Local energies for the quantum Blume–Capel model on a tetrahedron

The bonds ⟨ij⟩ are 1–2, 1–3, 1–4, 2–3, 2–4, 3–4. For spins 1, H = Σ J SᵢᶻSⱼᶻ + Σ D (Sᵢᶻ)² − Σ h Sᵢˣ. Enclose the lowest eigenvalue E₀ for
  (a) J = −1; D = −1; h = 2
  (b) J = 2; D = −1; h = 4
  (c) J = −1; D = 2; h = 2

Bounds are rounded outwards (lower ones down, upper ones up). Percentages come from the rounded numbers as printed.

(a) To avoid roots, write each coefficient as ψ times √2 for every site with Sᶻ = 0. No off-diagonal element is positive, so by Perron–Frobenius some ground state is nonnegative and has every symmetry. Up to the site permutations (1 2 3 4) and (1 2), and flipping all spins, the amplitudes (with their weights) are ψ₁ on ↑↑↑↑ (2), ψ₂ on ↑↑↑0 (16), ψ₃ on ↑↑↑↓ (8), ψ₄ on ↑↑00 (48), ψ₅ on ↑↑0↓ (48), ψ₆ on ↑↑↓↓ (6), ψ₇ on ↑000 (64), ψ₈ on ↑00↓ (48), ψ₉ on 0000 (16). The weight w counts the configurations that share an amplitude, times 2 for each site with Sᶻ = 0. H is symmetric for the squared norm Σ wψ², and ⟨H⟩ = Σ wψ(Hψ)/Σ wψ². On the amplitudes, H acts as
  (Hψ)₁ = −10ψ₁ − 8ψ₂
  (Hψ)₂ = −ψ₁ − 6ψ₂ − ψ₃ − 6ψ₄
  (Hψ)₃ = −2ψ₂ − 4ψ₃ − 6ψ₅
  (Hψ)₄ = −2ψ₂ − 3ψ₄ − 2ψ₅ − 4ψ₇
  (Hψ)₅ = −ψ₃ − 2ψ₄ − 2ψ₅ − ψ₆ − 4ψ₈
  (Hψ)₆ = −8ψ₅ − 2ψ₆
  (Hψ)₇ = −3ψ₄ − ψ₇ − 3ψ₈ − 2ψ₉
  (Hψ)₈ = −4ψ₅ − 4ψ₇ − ψ₈
  (Hψ)₉ = −8ψ₇
The row sums are −18, −14, −12, −11, −10, −10, −9, −9, −8, so E₀ ≥ −18 (Gershgorin).

For any positive ψ, the lowest level is a weighted average of the entry-by-entry ratios Hψ/ψ, as the overlap of ψ with that nonnegative ground state shows. So the least ratio is a lower bound (Barta), while ⟨H⟩ is an upper bound. ψ = (6, 2, 2, 1, 1, 1, 1, 1, 1) gives Hψ = (−76, −26, −18, −13, −11, −10, −9, −9, −8), with ratios of about −12.67, −13, −9, −13, −11, −10, −9, −9, −8. The least gives E₀ ≥ −13, and ⟨H⟩ = (−912 − 832 − 288 − 624 − 528 − 60 − 576 − 432 − 128)/(72 + 64 + 32 + 48 + 48 + 6 + 64 + 48 + 16) = −2190/199 ≤ −11.0050.

ψ = (84, 23, 10, 8, 5, 4, 4, 4, 3) gives Hψ = (−1024, −280, −116, −96, −56, −48, −46, −40, −32), with ratios of about −12.19, −12.17, −11.6, −12, −11.2, −12, −11.5, −10, −10.67. The least gives E₀ ≥ −256/21 ≥ −12.1905, and ⟨H⟩ = (−172032 − 103040 − 9280 − 36864 − 13440 − 1152 − 11776 − 7680 − 1536)/(14112 + 8464 + 800 + 3072 + 1200 + 96 + 1024 + 768 + 144) = −4460/371 ≤ −12.0215.

Hence −12.1905 ≤ E₀ ≤ −12.0215, a gap of 8.4% of the trial energy's depth below the best unsymmetrized configuration (at −10). Numerically (uncertified) E₀ ≈ −12.0706, so the lower bound has 71% of the slack.

(b) Now
  (Hψ)₁ = 8ψ₁ − 16ψ₂
  (Hψ)₂ = −2ψ₁ + 3ψ₂ − 2ψ₃ − 12ψ₄
  (Hψ)₃ = −4ψ₂ − 4ψ₃ − 12ψ₅
  (Hψ)₄ = −4ψ₂ − 4ψ₅ − 8ψ₇
  (Hψ)₅ = −2ψ₃ − 4ψ₄ − 5ψ₅ − 2ψ₆ − 8ψ₈
  (Hψ)₆ = −16ψ₅ − 8ψ₆
  (Hψ)₇ = −6ψ₄ − ψ₇ − 6ψ₈ − 4ψ₉
  (Hψ)₈ = −8ψ₅ − 8ψ₇ − 4ψ₈
  (Hψ)₉ = −16ψ₇
The row sums are −8, −13, −20, −16, −21, −24, −17, −20, −16, so E₀ ≥ −24.

ψ = (2, 2, 4, 2, 4, 6, 2, 3, 2) gives Hψ = (−16, −30, −72, −40, −72, −112, −40, −60, −32), with ratios of about −8, −15, −18, −20, −18, −18.67, −20, −20, −16. The least gives E₀ ≥ −20, and ⟨H⟩ = (−64 − 960 − 2304 − 3840 − 13824 − 4032 − 5120 − 8640 − 1024)/(8 + 64 + 128 + 192 + 768 + 216 + 256 + 432 + 64) = −2488/133 ≤ −18.7067.

ψ = (4, 6, 12, 7, 12, 18, 7, 10, 6) gives Hψ = (−64, −98, −216, −128, −228, −336, −133, −192, −112), with ratios of about −16, −16.33, −18, −18.29, −19, −18.67, −19, −19.2, −18.67. The least gives E₀ ≥ −96/5 = −19.2, and ⟨H⟩ = (−512 − 9408 − 20736 − 43008 − 131328 − 36288 − 59584 − 92160 − 10752)/(32 + 576 + 1152 + 2352 + 6912 + 1944 + 3136 + 4800 + 576) ≤ −18.7977.

Hence −19.2 ≤ E₀ ≤ −18.7977, a gap of 3.7% of the trial energy's depth below the best unsymmetrized configuration (at −8). Numerically E₀ ≈ −18.8208, so the lower bound has 94% of the slack.

(c) Now
  (Hψ)₁ = 2ψ₁ − 8ψ₂
  (Hψ)₂ = −ψ₁ + 3ψ₂ − ψ₃ − 6ψ₄
  (Hψ)₃ = −2ψ₂ + 8ψ₃ − 6ψ₅
  (Hψ)₄ = −2ψ₂ + 3ψ₄ − 2ψ₅ − 4ψ₇
  (Hψ)₅ = −ψ₃ − 2ψ₄ + 7ψ₅ − ψ₆ − 4ψ₈
  (Hψ)₆ = −8ψ₅ + 10ψ₆
  (Hψ)₇ = −3ψ₄ + 2ψ₇ − 3ψ₈ − 2ψ₉
  (Hψ)₈ = −4ψ₅ − 4ψ₇ + 5ψ₈
  (Hψ)₉ = −8ψ₇
The row sums are −6, −5, 0, −5, −1, 2, −6, −3, −8, so E₀ ≥ −8.

ψ = (4, 3, 2, 3, 2, 2, 4, 3, 6) gives Hψ = (−16, −15, −2, −17, −8, 4, −22, −9, −32), with ratios of about −4, −5, −1, −5.67, −4, 2, −5.5, −3, −5.33. The least gives E₀ ≥ −17/3 ≥ −5.6667, and ⟨H⟩ = (−128 − 720 − 32 − 2448 − 768 + 48 − 5632 − 1296 − 3072)/(32 + 144 + 32 + 432 + 192 + 24 + 1024 + 432 + 576) = −1756/361 ≤ −4.8642.

ψ = (10, 9, 4, 10, 5, 3, 13, 8, 20) gives Hψ = (−52, −47, −16, −50, −24, −10, −68, −32, −104), with ratios of about −5.2, −5.22, −4, −5, −4.8, −3.33, −5.23, −4, −5.2. The least gives E₀ ≥ −68/13 ≥ −5.2308, and ⟨H⟩ = (−1040 − 6768 − 512 − 24000 − 5760 − 180 − 56576 − 12288 − 33280)/(200 + 1296 + 128 + 4800 + 1200 + 54 + 10816 + 3072 + 6400) ≤ −5.0205.

Hence −5.2308 ≤ E₀ ≤ −5.0205, a gap of 4.2% of the trial energy's depth below the best unsymmetrized configuration (at 0). Numerically E₀ ≈ −5.0397, so the lower bound has 91% of the slack.